When does the finite-range well √r (1 − r) first bind in the s wave? Pointwise and averaged bounds

Take H = −∇² − g v(r) (ħ = 1, mass ½) in the continuum in three dimensions, with v(r) = √r (1 − r) for r < 1 and v = 0 beyond. Bound states with ℓ = 0 appear at g = g₁, g₂, …. Write the radial function at zero energy as f, and bound g₁ by iterating from f₀ = 1. Compare the start 1 − r/2, and the case of ℓ = 1.

Bounds are rounded outwards (lower ones down, upper ones up), and Temple's parameter ρ is rounded down. Errors and gaps come from the printed numbers.

Let h = Gf be the bounded solution of −h″ − 2h′/r = v f on r ≤ 1 with h′(1) = −h(1), which joins on to the radial function 1/r outside. G has a positive kernel and eigenvalues 1/gⱼ, so g₁ lies between the extremes of f/Gf for any positive f (Collatz–Wielandt). Put fₙ₊₁ = Gfₙ.

v f₀ = √r − r^(3/2)
f₁ = 4/35 − 4r^(5/2)/35 + 4r^(7/2)/63
f₀/f₁ has its minimum 1/(4/35) = 35/4 = 8.75 at r = 0, and has its maximum 1/(4/63) = 63/4 = 15.75 at r = 1.
v f₁ = 4√r/35 − 4r^(3/2)/35 − 4r³/35 + 8r⁴/45 − 4r⁵/63
f₂ = 356/33075 − 16r^(5/2)/1225 + 16r^(7/2)/2205 + 2r⁵/525 − 4r⁶/945 + r⁷/882
f₁/f₂ has its minimum (4/35)/(356/33075) = 945/89 ≈ 10.618 at r = 0, and has its maximum (4/63)/(5/882) = 56/5 = 11.2 at r = 1.
v f₂ = 356√r/33075 − 356r^(3/2)/33075 − 16r³/1225 + 32r⁴/1575 − 16r⁵/2205 + 2r^(11/2)/525 − 38r^(13/2)/4725 + 71r^(15/2)/13230 − r^(17/2)/882
f₃ = 122918/124637625 − 1424r^(5/2)/1157625 + 1424r^(7/2)/2083725 + 8r⁵/18375 − 16r⁶/33075 + 2r⁷/15435 − 8r^(15/2)/133875 + 8r^(17/2)/80325 − 142r^(19/2)/2639385 + 2r^(21/2)/213003
f₂/f₃ has its minimum (356/33075)/(122918/124637625) = 2012290/184377 ≈ 10.914 at r = 0, and has its maximum (5/882)/(16820/32589459) = 73899/6728 ≈ 10.984 at r = 1.

G is symmetric, so aᵢ₊ⱼ = ∫₀¹ r² v fᵢ fⱼ dr depends only on i + j, and each aₖ/aₖ₊₁ is a Rayleigh quotient above g₁.
a₀ = 2/7 − 2/9 = 4/63 ≈ 0.06349206
a₁ = 8/245 − 8/315 − 2/105 + 8/315 − 1/126 = 5/882 ≈ 0.005668934, a₀/a₁ = 56/5 = 11.2
a₂ = 16820/32589459 ≈ 0.0005161178, a₁/a₂ = 73899/6728 ≈ 10.98380
a₃ ≈ 0.000047081213, a₂/a₃ = 21046025/1919857 ≈ 10.96229
a₄ ≈ 4.2957839×10⁻⁶, a₃/a₄ ≈ 10.95987

Temple's inequality needs a number ρ ≤ g₂. Here Tr G = ∫₀¹ r v dr = 4/35 ≈ 0.11429, so g₁ ≤ a₁/a₂ ≤ 10.99 gives g₂ ≥ 1/(4/35 − 1/10.99) ≥ 42.9. With ρ = 42.9, g₁ ≥ (ρaₖ₊₁ − aₖ)/(ρaₖ₊₂ − aₖ₊₁) if the numerator is positive, and k = 0 gives about 0.179705/0.0164725. The row for fₙ gives the extremes of fₙ₋₁/fₙ, and then Temple's lower and Rayleigh's upper bound from the unrounded moments up to a₂ₙ, each pair with its relative gap.

iterate | least ratio | greatest | gap/g₁ | Temple | Rayleigh | gap/g₁
f₁ | 8.7 | 15.8 | 65% | 10.909 | 10.984 | 0.68%
f₂ | 10.61 | 11.20 | 5.4% | 10.95903 | 10.95987 | 0.0077%
f₃ | 10.913 | 10.984 | 0.65% | 10.9595381 | 10.9595497 | 0.00011%

A validated node count gives 10.95954512 < g₁ < 10.95954513, and g₂ ≈ 92.40. Measured from the middle of that interval, the last step divided the least ratio's error by 7.5 and Rayleigh's by 71. Knowing g₂ ≥ 92.3 would raise Temple's bound at f₂ to 10.9595389, and cut its error from 0.0047% to 0.000057%.

Starting instead from f₀ = 1 − r/2:
v f₀ = √r − 3r^(3/2)/2 + r^(5/2)/2
f₁ = 26/315 − 4r^(5/2)/35 + 2r^(7/2)/21 − 2r^(9/2)/99
f₀/f₁ has an interior minimum just above 10.72 at r ≈ 0.45, and has its maximum 1/(26/315) = 315/26 ≈ 12.115 at r = 0.
v f₁ = 26√r/315 − 26r^(3/2)/315 − 4r³/35 + 22r⁴/105 − 80r⁵/693 + 2r⁶/99
f₂ = 3653/485100 − 104r^(5/2)/11025 + 104r^(7/2)/19845 + 2r⁵/525 − 11r⁶/2205 + 10r⁷/4851 − r⁸/3564
f₁/f₂ has an interior minimum just above 10.94 at r ≈ 0.37, and has its maximum (10/231)/(172/43659) = 945/86 ≈ 10.988 at r = 1.
a₀ = 2/7 − 4/9 + 5/22 − 1/26 = 271/9009 ≈ 0.03008103
a₁ = 52/2205 − 26/945 + 26/3465 − 2/105 + 4/105 − 109/3960 + 2/231 − 1/990 = 1597/582120 ≈ 0.002743421, a₀/a₁ = 227640/20761 ≈ 10.96479
a₂ ≈ 0.00025031516, a₁/a₂ ≈ 10.95987
So a₁/a₂ gives g₁ ≤ 10.95987, an error of 0.0030% instead of 0.22%, and f₁/f₂ lies between 10.940 and 10.989, a gap of 0.45% instead of 5.4%.

For ℓ = 1, the radial function is r f, −h″ − 4h′/r = v f with h′(1) = −3h(1), and aᵢ₊ⱼ = ∫₀¹ r⁴ v fᵢ fⱼ dr. From f₀ = 1:
v f₀ = √r − r^(3/2)
f₁ = 4/105 − 4r^(5/2)/55 + 4r^(7/2)/91
f₀/f₁ has its minimum 1/(4/105) = 105/4 = 26.25 at r = 0, and has its maximum 1/(4/429) = 429/4 = 107.25 at r = 1.
v f₁ = 4√r/105 − 4r^(3/2)/105 − 4r³/55 + 584r⁴/5005 − 4r⁵/91
f₂ = 1564/1576575 − 16r^(5/2)/5775 + 16r^(7/2)/9555 + r⁵/550 − 292r⁶/135135 + 2r⁷/3185
f₁/f₂ has its minimum (4/105)/(1564/1576575) = 15015/391 ≈ 38.402 at r = 0, and has its maximum (4/429)/(7/38610) = 360/7 ≈ 51.429 at r = 1.
a₀ = 2/11 − 2/13 = 4/143 ≈ 0.02797203
a₁ = 8/1155 − 8/1365 − 1/110 + 584/45045 − 2/455 = 7/12870 ≈ 0.0005439005, a₀/a₁ = 360/7 ≈ 51.42857
a₂ = 14348/1234608375 ≈ 0.00001162150, a₁/a₂ = 4029025/86088 ≈ 46.80124
a₃ ≈ 2.5348624×10⁻⁷, a₂/a₃ = 115250310/2513821 ≈ 45.84667
a₄ ≈ 5.5578655×10⁻⁹, a₃/a₄ ≈ 45.60856
Tr G² = 8/15015 ≈ 0.00053280 and g₁ ≤ a₁/a₂ ≤ 46.81 allow ρ = 114. Temple's quotient at f₂ is about 0.0000172759/(3.80110×10⁻⁷), so the moments give 45.449 ≤ g₁ ≤ 45.609, while f₁/f₂ lies between 38.4 and 51.5. These gaps are 0.35% and 29% of the node count's g₁ ≈ 45.52.